Four neutrons in the 1g9/2 shell with pairing and a quadrupole force: bounds on the lowest I = 8 level

Four neutrons occupy one j = 9/2 orbit, a finite basis of 10 states, as in the simplest model of ²¹²Pb on a ²⁰⁸Pb core. In MeV,
H = −2 n₀ − 0.65 n₂ − 0.02 n₄ + 0.48 n₆ + 0.18 n₈,
where n_J counts the pairs of angular momentum J = 0, 2, …, 8. The pair energies are those of a quadrupole–quadrupole attraction, rounded, with a further 1 MeV of attraction for J = 0. Bound E, the lowest of the two levels with total spin I = 8.

Bounds are rounded outwards (lower ones down, upper ones up), and the certificate's collected terms down. Gaps and percentages come from the printed numbers.

⟨H⟩ depends only on the mean n_J ≥ 0, so minimizing it under any conditions that every state obeys bounds E from below. There are 4·3/2 = 6 pairs, so E ≥ 6·(−2) = −12. Written as a sum over pairs, I² fixes X = 6 n₂ + 20 n₄ + 42 n₆ + 72 n₈ at I(I + 1) + 4·2·j(j + 1) = 72 + 198 = 270. These sum rules give −3.83, at n₀ = 9/4 and n₈ = 15/4.

The square of the rank-k multipole operator (k = 2, …, 9) can't be negative. Recoupled into pairs, it is G_k = 4 + 2 Σ R_k(J) n_J ≥ 0, with R_k(J) = −10{9/2 9/2 J; 9/2 9/2 k} (a 6j symbol). With v particles unpaired (the seniority), the quasi-spin Casimir gives n₀ = (4 − v)(8 − v)/20. The levels divide into 1 with v = 2 and 1 with v = 4, so n₀ ≤ 3/5.

Of these 9 inequalities the minimum violates five. Each step imposes the violated one that raises the bound most. Only the closest runners-up are named, and bounds come from the unrounded minima.
1. G₃ = 4 − (858 n₀ + 299 n₂ − 347 n₄ − 160 n₆ + 420 n₈)/429 is −4.17 there. Imposing G₃ ≥ 0 gives E ≥ −1.56, at n₀ = 1.057, n₄ ≈ 1.65 and n₈ ≈ 3.29. In its place, n₀ ≤ 3/5 would give −1.73, G₅ (which was −2.3) would give −2.74 and G₉ (which was −0.50) would give −3.25.
2. Imposing n₀ ≤ 3/5 gives E ≥ −1.15, at n₀ = 3/5, n₂ ≈ 0.804, n₄ ≈ 1.26 and n₈ ≈ 3.33.
Now all 9 hold. For a certificate, subtract the conditions with rounded multipliers, collect terms, and give all 6 pairs the lowest coefficient:
H ≥ H − 0.29 G₃ − 0.889 (3/5 − n₀) − 0.0138 (X − 270)
≥ 2.032 − 0.531 n₀ − 0.531 n₂ − 0.531 n₄ − 0.208 n₆ − 0.530 n₈
≥ 2.032 − 6·0.531 ≥ −1.16. The unrounded certificate, which isn't printed, proves the stronger −1.15.
Leaving out one group at a time, the linear program falls to −1.73 without the odd-rank G_k and to −1.56 without seniority, and can spare the even-rank G_k.

Trial states in this sector bound E from above. The one of seniority 2, with n_J ≈ 0.60, 0.55, 0.68, 1.58, 2.59, gives E ≤ −0.34. One of greatest G₂, with n_J ≈ 0.55, 0.46, 1.09, 1.17, 2.72, gives E ≤ −0.37. The best I = 8 vector in 5 determinants (4 ms), with n_J ≈ 0.58, 0.49, 0.93, 1.31, 2.69, gives E ≤ −0.38. The best vector's excess of 0.78 MeV over −1.16 comes from the certificate's terms (multiplier times value in the unrounded state), led by 0.323·1.31 for n₆ (54%), 0.29·1.10 for G₃ (41%) and 0.889·0.0190 for (3/5 − n₀) (2%). The other 3% is rounding and smaller terms.

For O of the form a†a†a† (T1) or a†a†a (T2), the three-body terms of O†O + OO† ≥ 0 cancel, which leaves 22 matrix conditions on the n_J, of size ≤ 5. Step 2 violates eight, above all T2 at rank 3/2. That one implies 11 n₀ + 20 n₂ + 74 n₄ + 232 n₆ − 104 n₈ ≥ 0, where step 2 has −230, and this cut alone gives −0.81. With all 22, a minimum (uncertified) has n_J ≈ 0.60, 0.54, 1.03, 0.98, 2.85.
conditions | E ≥ | gap | time
sum rules | −3.83 | 139% | <1 ms
linear program | −1.15 | 31% | <1 ms
+ T1 | −1.09 | 29% | 20 ms
+ T2 | −0.60 | 8.9% | 40 ms
Gaps to the upper bound are shares of the 2.48 MeV spread of the pair energies. So −0.60 ≤ E ≤ −0.38 MeV, with the lower bound from the T2 row, whose own certificate isn't printed.

Adding ⟨H⟩ ≤ −0.38 and extremizing each n_J encloses its mean in the true lowest state.
J | linear program | + T1, T2
0 | 0.00 to 0.60 | 0.39 to 0.60
2 | 0.00 to 1.98 | 0.00 to 0.90
4 | 0.00 to 2.51 | 0.45 to 1.91
6 | 0.00 to 1.99 | 0.68 to 1.68
8 | 2.51 to 3.39 | 2.58 to 2.87
An average state has n₀ = 2/15, so the lowest one has at least 2.9 times as many J = 0 pairs.